Lehmann's bounds on two ³B₁g levels of He₄H⁷⁺ (flat bow tie, R = 1.25 bohr)

Two electrons move in the continuum around fixed nuclei: the equilateral triangles H–He(1)–He(2) and H–He(3)–He(4), of side R, point in opposite directions from H, in one plane, with He(1) on the same side as He(3), where R = 1.25. In atomic units Ĥ = h₁ + h₂ + 1/r₁₂, with h = −∇²/2 − 1/r_H − 2/r_He(1) − 2/r_He(2) − 2/r_He(3) − 2/r_He(4). Energies omit the nuclear repulsion, 4·2/1.25 + 2·4/1.25 + 2·4/2.165 + 2·4/2.5 ≈ 19.695. The point group is D2h, with H at (0, 0, 0) and He(1) at (−1.08, 0.63, 0) and the others placed by symmetry. In the sector ³B₁g (transforming like xy), the levels are E₀ ≤ E₁ ≤ …, with each multiplet counted once. Enclose the lowest few together.

Energy bounds are rounded outwards (lower ones and ρ down, upper ones up), and certified gaps are rounded up. The height above E₀ and its percentage come from the printed bounds.

The states of h below −2.31 are counted by the eigenvalues above 1 of its Birman–Schwinger kernel. Expanding that in 1925 Sturmians, with a bound on the rest, shows that eigenvalue number 21 is at most 0.952, so there are only 20: 5×ag + 4×b₃u + 3×b₂u + 2×b₁g + 3×b₁u + b₂g + b₃g + au. Gaussian orbitals |i⟩ approximate those, and 2×ag + b₂g + 2×b₃u + b₃g + b₂u more allow for correlation. Bounds on their residuals prove h ≥ Σ eᵢ|i⟩⟨i| − 2.31(1 − P), where P projects on all 27. These are the main ones used below, with their radius about the centre of charge, their mean inverse distance from each kind of centre (which shows where they sit) and their e:

orbital | √⟨r²⟩ | ⟨1/r_H⟩ | ⟨1/r_He(1)⟩ | e
1ag | 1.11 | 1.25 | 0.93 | −7.010
1b₃u | 1.31 | 0.87 | 1.01 | −6.444
1b₂u | 1.37 | 0.84 | 0.94 | −5.444
1b₁g | 1.47 | 0.76 | 1.02 | −5.074
2ag | 1.3 | 1.35 | 0.84 | −4.743
2b₃u | 2.2 | 0.62 | 0.58 | −3.204
2b₂u | 1.7 | 0.71 | 0.71 | −3.173
3b₂u | 2.5 | 0.55 | 0.48 | −2.777
2b₁g | 2.8 | 0.43 | 0.47 | −2.451

Without repulsion a configuration has its bare energy, the sum of its e. A state with an electron outside P is only known to lie above −7.010 − 2.31 = −9.320, a ceiling on every bound from these orbitals. Bazley's projection restores part of the repulsion: by Cauchy–Schwarz, 1/r₁₂ is at least the operator that is (Q r₁₂ Q)⁻¹ on a set Q of configurations and 0 elsewhere, so that replacement lowers every level.

Alone in Q, a configuration is lifted by 1/⟨r₁₂⟩, which is less than its true ⟨1/r₁₂⟩, while the others stay at their bare energies. The lowest few are:

sector | configuration | bare | ⟨r₁₂⟩ | bare + 1/⟨r₁₂⟩ | ⟨1/r₁₂⟩
³B₁g | 1ag 1b₁g | −7.010 − 5.074 = −12.084 | 1.739 | −11.51 | 0.659
³B₁g | 1b₃u 1b₂u | −6.444 − 5.444 = −11.888 | 1.801 | −11.33 | 0.637
³B₁g | 1b₁g 2ag | −5.074 − 4.743 = −9.817 | 1.840 | −9.27 | 0.651
³B₁g | 1b₃u 2b₂u | −6.444 − 3.173 = −9.617 | 2.019 | −9.12 | 0.591
³B₁g | 1ag 2b₁g | −7.010 − 2.451 = −9.461 | 2.811 | −9.11 | 0.420
³B₁g | 1b₃u 3b₂u | −6.444 − 2.777 = −9.221 | 2.616 | −8.84 | 0.462
³B₁g | 1b₂u 2b₃u | −5.444 − 3.204 = −8.648 | 2.404 | −8.23 | 0.521

That projection supplies a ρ ≤ Eₙ. Take the lowest n Ritz functions ψ of K correlated Gaussians, with upper bounds λ and residuals r = (Ĥ − λ)ψ. If their matrix of (Ĥ − x)(Ĥ − ρ) has k negative eigenvalues, then at least k levels lie between x and ρ, so Eₙ₋ₖ > x. That is Lehmann's bound. Even with half its kinetic energy, h is certified to stay above −9.8. So with T the electrons' kinetic energy and any s > 0, Ĥ + c ≥ (T + s)/2 for c = 19.6 + s/2. Dividing the product by Ĥ + c gives a weighted bound, in which (ρ + c)μ takes the place of ‖r‖² when x is near λ, for a certified μ ≥ 2⟨r|(T + s)⁻¹|r⟩. For comparison, "one by one" estimates the gap from applying that to single functions from the top down, each taking as its ρ the better of the result for the level above and Bazley's bound on it.

³B₁g has 7·2 (ag⊗b₁g) + 6·4 (b₃u⊗b₂u) + 3·1 (b₁u⊗au) + 2·2 (b₂g⊗b₃g) = 45 configurations. With Q made from the lowest orbitals:

orbitals | size of Q | E₀ ≥ | E₁ ≥ | E₂ ≥
3 | 1 | −12.084 | −11.333 | −9.817
4 | 2 | −11.532 | −11.285 | −9.817
6 | 3 | −11.524 | −11.281 | −9.617
9 | 5 | −11.524 | −11.266 | −9.617
13 | 11 | −11.513 | −11.261 | −9.461
20 | 26 | −11.506 | −11.254 | ceiling
23 | 32 | −11.506 | −11.248 | ceiling
27 | 45 | −11.501 | −11.241 | ceiling

Take n = 2, ρ = −9.32, s = 5 and c = 22.1. In brackets is each Ritz value's gap to its weighted lower bound, with both rounded outwards:

K | λ₀ | λ₁ | seconds
8 | −11.430 (0.494) | −11.169 (0.502) | 0.6
16 | −11.471 (0.162) | −11.202 (0.186) | 1.6
32 | −11.483 (0.033) | −11.214 (0.044) | 4.2
64 | −11.4854 (0.0061) | −11.2173 (0.0073) | 14
128 | −11.48579 (0.00077) | −11.21775 (0.00099) | 53
256 | −11.48584 (0.00012) | −11.21781 (0.00014) | 210

At K = 256, the certified gaps compare with the estimates from the matrix's diagonal alone:

level | ‖r‖²/(ρ − λ) | unweighted gap | μ(ρ + c)/(ρ − λ) | weighted gap | one by one
E₀ | 0.237/2.16584 ≈ 0.11 | 0.12 | 1.92×10⁻⁵·12.78/2.16584 ≈ 0.00011 | 0.00012 | 0.00078
E₁ | 0.230/1.89781 ≈ 0.12 | 0.13 | 1.93×10⁻⁵·12.78/1.89781 ≈ 0.00013 | 0.00014 | 0.00013

level | leading configurations (uncertified) | best enclosure | height above E₀
E₀ | 1ag 1b₁g 81%, 1b₃u 1b₂u 17% | [−11.48596, −11.48584] | —
E₁ | 1b₃u 1b₂u 81%, 1ag 1b₁g 17% | [−11.21795, −11.21781] | [0.26789, 0.26815] (±0.049%)